XY chain of six spins with a mode that reaches two spins

With Pauli matrices X, Y, Z, and no cut-off on the quanta, whose energy is the unit,
H = h + a†a + gV(a + a†), g = 0.4,
h = Z₁ + Z₂ + Z₃ + Z₄ + Z₅ + Z₆ − 0.25(X₁X₂ + Y₁Y₂ + X₂X₃ + Y₂Y₃ + X₃X₄ + Y₃Y₄ + X₄X₅ + Y₄Y₅ + X₅X₆ + Y₅Y₆),
V = X₁ + X₆.
Enclose the lowest energy E.

Bounds, which may include a small safety margin, are rounded outwards (lower ones down, upper ones up). Gaps come from the printed numbers.

h has the lowest level −6.000. With |A|² = A†A, dropping |a + gV|² leaves h − 0.16V² ≥ −6.347, where
V² = 2 + 2X₁X₆.
The bound ignores the commutators
C = [h, V] = 2i(Y₁ + Y₆) + 0.5i(Z₁Y₂ + Y₅Z₆),
D = [V, C] = −4(Z₁ + Z₆) + Y₁Y₂ + Y₅Y₆,
C†C = 8.5 + 8Y₁Y₆ + 2(Z₁Y₂Y₆ + Y₁Y₅Z₆) + 0.5Z₁Y₂Y₅Z₆.

Eigenstates have ⟨[H, Va]⟩ = ⟨(C − V)a − gV²⟩ = 0. Adding cg times this and its adjoint turns the square into |a + g(1 − c)V − gcC|², and leaves h − g²[(1 + c²)V² − c(1 − c)D + c²C†C]. Its lowest level, a lower bound on E for any c, is at least −6.249 at c = 0.1, −6.221 at 0.15, −6.207 at 0.2, −6.207 at 0.25 and −6.222 at 0.3 (near the best of eleven values tried, 20 ms in all). For c = 0.2 the operator is
h − 0.1664V² + 0.0256D − 0.0064C†C = −0.3872 + 0.8976(Z₁ + Z₆) + Z₂ + Z₃ + Z₄ + Z₅ − 0.25(X₁X₂ + X₂X₃ + Y₂Y₃ + X₃X₄ + Y₃Y₄ + X₄X₅ + Y₄Y₅ + X₅X₆) − 0.2244(Y₁Y₂ + Y₅Y₆) − 0.3328X₁X₆ − 0.0512Y₁Y₆ − 0.0128(Z₁Y₂Y₆ + Y₁Y₅Z₆) − 0.0032Z₁Y₂Y₅Z₆.

The adiabatic bound works with the coordinate q = (a + a†)/2 instead. The zero-point energy of an oscillator of frequency κ gives a†a ≥ (1 − κ²)q² − (1 − κ)/2, and what is left can be minimized at each q. The lowest level of h + 0.8qV is concave in q, so it lies above its chords, and its slope is at most 1.6 in size. At q = 0, ±0.2, …, ±1 it is at least −6.001, −6.028, −6.107, −6.233, −6.397, −6.591. With κ = 0.6 the worst piece is −5.855 − 0.63q + 0.64q² − 0.2, at q ≈ 0.492, so E ≥ −6.211. A finer and wider grid gives −6.203 at κ = 0.65, and a coherent state at q = 0 gives E ≤ −5.999.

Ritz gives −6.108 with 1 quantum, −6.1258 with 2 and −6.128913 with 4. From below, E ≥ x if every 64×64 pivot Fₙ = h + n − x − (n + 1)g²VFₙ₊₁⁻¹V is positive, where a completed square shows Fₙ ≥ n/2 for large n. With that and Ritz at 15 quanta, E is in [−6.1289515, −6.1289514] (70 ms). Relative to the shift from h's level (≈ 0.129) the gaps are 169% (square), 61% (commutator) and 57% (adiabatic).

uncertified means | h | V² | D | C†C
lowest level at c = 0 | −5.97 | 2.33 | 7.89 | 7.28
at c = 0.2 | −5.97 | 2.33 | 7.86 | 7.32
Ritz state, with ⟨a†a⟩ ≈ 0.074 | −5.90 | 2.24 | 7.57 | 8.37

As g varies, with the lower bounds on the left:
g | square | commutator (c) | adiabatic (κ) | E | coherent state
0.1 | −6.021 | −6.012 (0.2) | −6.016 (0.97) | [−6.007, −6.006] | −5.999
0.2 | −6.082 | −6.047 (0.2) | −6.051 (0.9) | [−6.029, −6.028] | −5.999
0.3 | −6.189 | −6.110 (0.2) | −6.105 (0.8) | [−6.068, −6.067] | −5.999
0.4 | −6.347 | −6.207 (0.2) | −6.203 (0.65) | [−6.129, −6.128] | −5.999
0.6 | −6.850 | −6.547 (0.25) | −6.606 (0.25) | [−6.382, −6.381] | −6.174
0.8 | −7.666 | −7.232 (0.2) | −7.488 (0.1) | [−7.072, −7.071] | −7.014